Do the charges −1, −0.95 and 1.1 bind at masses 1, 0.8 and 1/4?

In the 3D continuum (ħ = 1), three particles with masses 1, 0.8 and 1/4 and charges −1, −0.95 and 1.1 have
H = p₁²/2 + 5p₂²/8 + 2p₃² + 0.95/r₁₂ − 1.1/r₁₃ − 1.045/r₂₃.
E is the bottom of the spectrum at zero total momentum.

Final and intermediate bounds are rounded outwards (lower ones down, upper ones up), with their coefficients rounded in the safe direction. Percentages come from the printed numbers.

1. The threshold. The atom 13 has reduced mass 0.2 and energy −0.121 and the atom 23 has reduced mass 4/21 and energy −43681/420000, so binding means E < −0.121. Far away, particle 2 feels −0.095/r, which guarantees some binding but not how much.

2. One exponential. Any state's mean energy bounds E from above. Put r₁₂ = x + y, r₁₃ = x + z, r₂₃ = y + z, with volume r₁₂r₁₃r₂₃ dx dy dz. For the weight exp(−αx − βy − γz), let Π = αβγ. In units of 1/Π³, the overlap (the integral of 1) is 2(α + β + γ)(αβ + αγ + βγ) − 4Π, and the integral of 1/r₁₂ is 2α²β² + (α + β + γ)Π. By parts, ψ = e^(−F) has ⟨p²⟩ = ⟨∇²F⟩/2. Between two exponentials with exponents a, b and a′, b′ at a particle, its p² gives (a + b)(a′ + b′) − (ab′ + a′b)(1 − cos θ), with θ the angle there, and the integral of 1 − cos θ₁ is 4α²(β + γ). Take ψ = exp(−r₁₂/2 − 11r₁₃/2 − r₂₃/2).
ψ² has (α, β, γ) = (12, 2, 12), Π = 288 and overlap 2·26·192 − 4·288 = 8832. 1/r₁₂ gives 2·24² + 7488 = 8640, 1/r₁₃ gives 2·144² + 7488 = 48960 and 1/r₂₃ gives 2·24² + 7488 = 8640.
Then p₁² gives (1/2)·8640 + (11/2)·48960 = 273600, p₂² gives (1/2)·8640 + (1/2)·8640 = 8640 and p₃² gives (11/2)·48960 + (1/2)·8640 = 273600. The kinetic energy is (1/2)·273600 + (5/8)·8640 + 2·273600 = 689400 and the net attraction is −0.95·8640 + 1.1·48960 + 1.045·8640 = 54676.8.
Multiplying the exponents by λ gives ⟨H⟩ ≤ 78.0571λ² − 6.19076λ. At λ ≈ 0.03966, E ≤ −6.19076²/(4·78.0571) ≤ −0.12274. That is 1.4% below −0.121.

3. Two exponentials. Take ψ = φ + 0.9χ, with φ = exp(−r₁₂ − 7r₁₃ − r₂₃) and χ = exp(−3r₁₃ − 7r₂₃).
φ² has (α, β, γ) = (16, 4, 16), Π = 1024 and overlap 2·36·384 − 4·1024 = 23552. 1/r₁₂ gives 2·64² + 36864 = 45056, 1/r₁₃ gives 2·256² + 36864 = 167936 and 1/r₂₃ gives 2·64² + 36864 = 45056.
Then p₁² gives 45056 + 7·167936 = 1220608, p₂² gives 45056 + 45056 = 90112 and p₃² gives 7·167936 + 45056 = 1220608. The kinetic energy is (1/2)·1220608 + (5/8)·90112 + 2·1220608 = 3107840 and the net attraction is −0.95·45056 + 1.1·167936 + 1.045·45056 = 189009.92.
φχ has (α, β, γ) = (11, 9, 18), Π = 1782 and overlap 2·38·459 − 4·1782 = 27756. 1/r₁₂ gives 2·99² + 67716 = 87318, 1/r₁₃ gives 2·198² + 67716 = 146124 and 1/r₂₃ gives 2·162² + 67716 = 120204. The three 1 − cos θ give 13068, 9396 and 25920.
Then p₁² gives 24·27756 − 3·13068 = 626940, p₂² gives 14·27756 − 7·9396 = 322812 and p₃² gives 80·27756 − 52·25920 = 872640. The kinetic energy is (1/2)·626940 + (5/8)·322812 + 2·872640 = 4521015/2 and the net attraction is −0.95·87318 + 1.1·146124 + 1.045·120204 = 203397.48.
χ² has (α, β, γ) = (6, 14, 20), Π = 1680 and overlap 2·40·484 − 4·1680 = 32000. 1/r₁₂ gives 2·84² + 67200 = 81312, 1/r₁₃ gives 2·120² + 67200 = 96000 and 1/r₂₃ gives 2·280² + 67200 = 224000.
Then p₁² gives 3·96000 = 288000, p₂² gives 7·224000 = 1568000 and p₃² gives 3·96000 + 7·224000 = 1856000. The kinetic energy is (1/2)·288000 + (5/8)·1568000 + 2·1856000 = 4836000 and the net attraction is −0.95·81312 + 1.1·96000 + 1.045·224000 = 262433.6.
Relative to φ², the other two have the weights 1.8·(512/891)³ ≈ 0.3415461 and 0.81·(64/105)³ ≈ 0.1834244. The sums are about 38901.5 for the norm, 4766950 for the kinetic energy and 306616 for the attraction.
Multiplying the exponents by λ gives ⟨H⟩ ≤ 122.539λ² − 7.88185λ. At λ ≈ 0.03216, E ≤ −7.88185²/(4·122.539) ≤ −0.12674.

Result: E ≤ −0.12674. The system is bound by at least 0.12674 − 0.121 = 0.00574, or about 4.7% of the atom's binding energy. A large basis gives −0.13144 (uncertified), so the proof finds about 55% of the binding.
Step 3's state has ⟨1/r₁₂⟩ ≤ 0.0743, ⟨1/r₁₃⟩ ≈ 0.195 and ⟨1/r₂₃⟩ ≈ 0.105. So it stays below −0.121 while the coefficient of 1/r₁₂ is under 0.95 + 0.00574/0.0743 ≥ 1.027.

Second case. Three particles with masses 1, 0.8 and 1/4 and charges −1, −1.1 and 1.1 have
H = p₁²/2 + 5p₂²/8 + 2p₃² + 1.1/r₁₂ − 1.1/r₁₃ − 1.21/r₂₃.

1. The threshold. The atom 13 has reduced mass 0.2 and energy −0.121 and the atom 23 has reduced mass 4/21 and energy −14641/105000, so binding means E < −14641/105000 ≈ −0.13944.

2. One exponential. Take ψ = exp(−r₁₂/2 − 13r₂₃/2).
ψ² has (α, β, γ) = (1, 14, 13), Π = 182 and overlap 2·28·209 − 4·182 = 10976. 1/r₁₂ gives 2·14² + 5096 = 5488, 1/r₁₃ gives 2·13² + 5096 = 5434 and 1/r₂₃ gives 2·182² + 5096 = 71344.
Then p₁² gives (1/2)·5488 = 2744, p₂² gives (1/2)·5488 + (13/2)·71344 = 466480 and p₃² gives (13/2)·71344 = 463736. The kinetic energy is (1/2)·2744 + (5/8)·466480 + 2·463736 = 1220394 and the net attraction is −1.1·5488 + 1.1·5434 + 1.21·71344 = 86266.84.
Multiplying the exponents by λ gives ⟨H⟩ ≤ 111.188λ² − 7.85958λ. At λ ≈ 0.03534, E ≤ −7.85958²/(4·111.188) ≤ −0.13889. That is 0.39% above −14641/105000.

3. Two exponentials. Take ψ = φ + 0.8χ, with φ = exp(−9r₁₃ − 4r₂₃) and χ = exp(−r₁₂ − r₁₃ − 9r₂₃).
φ² has (α, β, γ) = (18, 8, 26), Π = 3744 and overlap 2·52·820 − 4·3744 = 70304. 1/r₁₂ gives 2·144² + 194688 = 236160, 1/r₁₃ gives 2·468² + 194688 = 632736 and 1/r₂₃ gives 2·208² + 194688 = 281216.
Then p₁² gives 9·632736 = 5694624, p₂² gives 4·281216 = 1124864 and p₃² gives 9·632736 + 4·281216 = 6819488. The kinetic energy is (1/2)·5694624 + (5/8)·1124864 + 2·6819488 = 17189328 and the net attraction is −1.1·236160 + 1.1·632736 + 1.21·281216 = 776504.96.
φχ has (α, β, γ) = (11, 14, 23), Π = 3542 and overlap 2·48·729 − 4·3542 = 55816. 1/r₁₂ gives 2·154² + 170016 = 217448, 1/r₁₃ gives 2·253² + 170016 = 298034 and 1/r₂₃ gives 2·322² + 170016 = 377384. The three 1 − cos θ give 17908, 26656 and 52900.
Then p₁² gives 18·55816 − 9·17908 = 843516, p₂² gives 40·55816 − 4·26656 = 2126016 and p₃² gives 130·55816 − 85·52900 = 2759580. The kinetic energy is (1/2)·843516 + (5/8)·2126016 + 2·2759580 = 7269678 and the net attraction is −1.1·217448 + 1.1·298034 + 1.21·377384 = 545279.24.
χ² has (α, β, γ) = (4, 20, 20), Π = 1600 and overlap 2·44·560 − 4·1600 = 42880. 1/r₁₂ gives 2·80² + 70400 = 83200, 1/r₁₃ gives 2·80² + 70400 = 83200 and 1/r₂₃ gives 2·400² + 70400 = 390400.
Then p₁² gives 83200 + 83200 = 166400, p₂² gives 83200 + 9·390400 = 3596800 and p₃² gives 83200 + 9·390400 = 3596800. The kinetic energy is (1/2)·166400 + (5/8)·3596800 + 2·3596800 = 9524800 and the net attraction is −1.1·83200 + 1.1·83200 + 1.21·390400 = 472384.
Relative to φ², the other two have the weights 1.6·(1872/1771)³ ≈ 1.889652 and 0.64·(117/50)³ ≈ 8.200259. The sums are about 527403.9 for the norm, 109032300 for the kinetic energy and 5680564 for the attraction.
Multiplying the exponents by λ gives ⟨H⟩ ≤ 206.734λ² − 10.7708λ. At λ ≈ 0.02605, E ≤ −10.7708²/(4·206.734) ≤ −0.14028.

Result: E ≤ −0.14028. The system is bound by at least 0.14028 − 14641/105000 ≥ 0.00084, or about 0.60% of the atom's binding energy, which step 2's state missed. A large basis gives −0.14491 (uncertified), so the proof finds about 15% of the binding.
Step 3's state has ⟨1/r₁₂⟩ ≤ 0.0657, ⟨1/r₁₃⟩ ≈ 0.0928 and ⟨1/r₂₃⟩ ≈ 0.207. So it stays below −14641/105000 while the coefficient of 1/r₁₂ is under 1.1 + 0.00084/0.0657 ≥ 1.112.